A Delsarte–Yudin test of an eigenspace embedding of the McLaughlin graph with all antipodes as a ground state of exp(−2r)/r on S²¹

N = 550 classical particles lie on the unit sphere in ℝ²², and r is the chord between two. The energy E sums exp(−2r)/r over all 150975 pairs, and E₀ is its minimum. The candidate is the vertices of the McLaughlin graph, which is distance-regular with intersection array {112, 81; 1, 56}, projected on the eigenspace −28 of its adjacency matrix and normalized, together with their negatives.

Bounds are rounded outwards (lower ones down, upper ones up). Unlike other decimals, differences from a bound (also as percentages) use its printed value.

A vertex has 112, 162 others at graph distances 1, 2. The eigenvalue equation for the inner products t_i at distance i reads 112t₁ = −28, 1 + 30t₁ + 81t₂ = −28t₁, so they are −1/4, 1/6. Their squares sum to 25/2 over all vertices, which confirms the dimension 275/(25/2) = 22. The negatives repeat each count with the opposite sign.

Write exp(−2r)/r as f(t), with t = x·y = 1 − r²/2. The zonal polynomials of S²¹ are P₁ = t, P₂ = (22t² − 1)/21, P₃ = (8t³ − t)/7, P₄ = (208t⁴ − 48t² + 1)/161, P₅ = (728t⁵ − 260t³ + 15t)/483, P₆ = (1456t⁶ − 728t⁴ + 78t² − 1)/805, … Decimals are calculated from unrounded values, and then rounded.
t | partners n | f | P₂ | P₃ | P₄ | P₅
−1 | 1 | 0.0091578194 | 1 | −1 | 1 | −1
−1/4 | 112 | 0.026771349 | 1/56 | 1/56 | −19/2576 | −17/20608
−1/6 | 162 | 0.030847505 | −1/54 | 1/54 | −2/1863 | −193/67068
1/6 | 162 | 0.05857767 | −1/54 | −1/54 | −2/1863 | 193/67068
1/4 | 112 | 0.070494379 | 1/56 | −1/56 | −19/2576 | 17/20608
So E/N = ½ Σ n f = 12.694899. The candidate's structure factors S_k = 1 + Σ n P_k are S₁ = 0, S₂ = 0, S₃ = 0, S₄ = 0, S₅ = 0, S₆ = 4375/1656, so it's a 5-design. Any configuration's S_k are sums of squares, and for h = Σ c_k P_k,
2E/N = 550c₀ − h(1) + Σ n (f − h) + Σ_(k≥1) c_k S_k.
A bound needs h ≤ f and c₁, c₂, … ≥ 0.

In an ideal 5-design, the 549 partners would have Σt = −1, Σt² = 24, Σt³ = −1, Σt⁴ = 17/8, Σt⁵ = −1. Gauss quadrature puts them at the roots of 200t³ + 168t² − 11t − 7, that is at −0.8565, −0.1941, 0.2106, with weights 2.24, 282.26, 264.5. Let h touch f nearby. The divided differences of f at −6/7, −6/7, −1/5, −1/5, 3/14, 3/14 are
order 0: 0.010991977, 0.010991977, 0.029126087, 0.029126087, 0.065015782, 0.065015782
order 1: 0.014366292, 0.027595385, 0.049737486, 0.086630297, 0.14510298
order 2: 0.020131228, 0.033694502, 0.089051613, 0.14114096
order 3: 0.020639764, 0.051666637, 0.12573292
order 4: 0.028958415, 0.069128527
order 5: 0.037492105
Newton's products expand as
t + 6/7 = 6/7 + P₁
(t + 6/7)² = 841/1078 + (12/7) P₁ + (21/22) P₂
(t + 6/7)²(t + 1/5) = 1261/5390 + (2357/1960) P₁ + (201/110) P₂ + (7/8) P₃
(t + 6/7)²(t + 1/5)² = 21873/215600 + (3071/4900) P₁ + (40398/25025) P₂ + (37/20) P₃ + (161/208) P₄
(t + 6/7)²(t + 1/5)²(t − 3/14) = 20369/3018400 + (181351/1783600) P₁ + (81594/175175) P₂ + (3343/2800) P₃ + (3059/2080) P₄ + (69/104) P₅
So h = 0.047030886 + 0.095658665 P₁ + 0.12114167 P₂ + 0.11639576 P₃ + 0.077553557 P₄ + 0.02487457 P₅. The slack f − h = (t + 6/7)²(t + 1/5)²(t − 3/14)² f⁽⁶⁾(ξ)/720 is nonnegative, like every derivative of f. Hence E₀/N ≥ (550c₀ − h(1))/2 ≈ (550 × 0.047030886 − 0.4826551)/2, and
12.69216 ≤ E₀/N ≤ 12.69490.

These bounds differ by 0.00274, which is 1.0% of the 0.272 saved over random positions. Of the slack, 6.6% comes from t = −1, 12.1% from t = −1/4, 7.3% from t = −1/6, 42.1% from t = 1/6 and 31.9% from t = 1/4.

Lower degrees give 11.4 (degree 1, contacts at −0.002), 12.02 (degree 2, contacts at −1, 0.042), 12.658 (degree 3, contacts at −0.23, 0.19) and 12.6894 (degree 4, contacts at −1, −0.201, 0.208).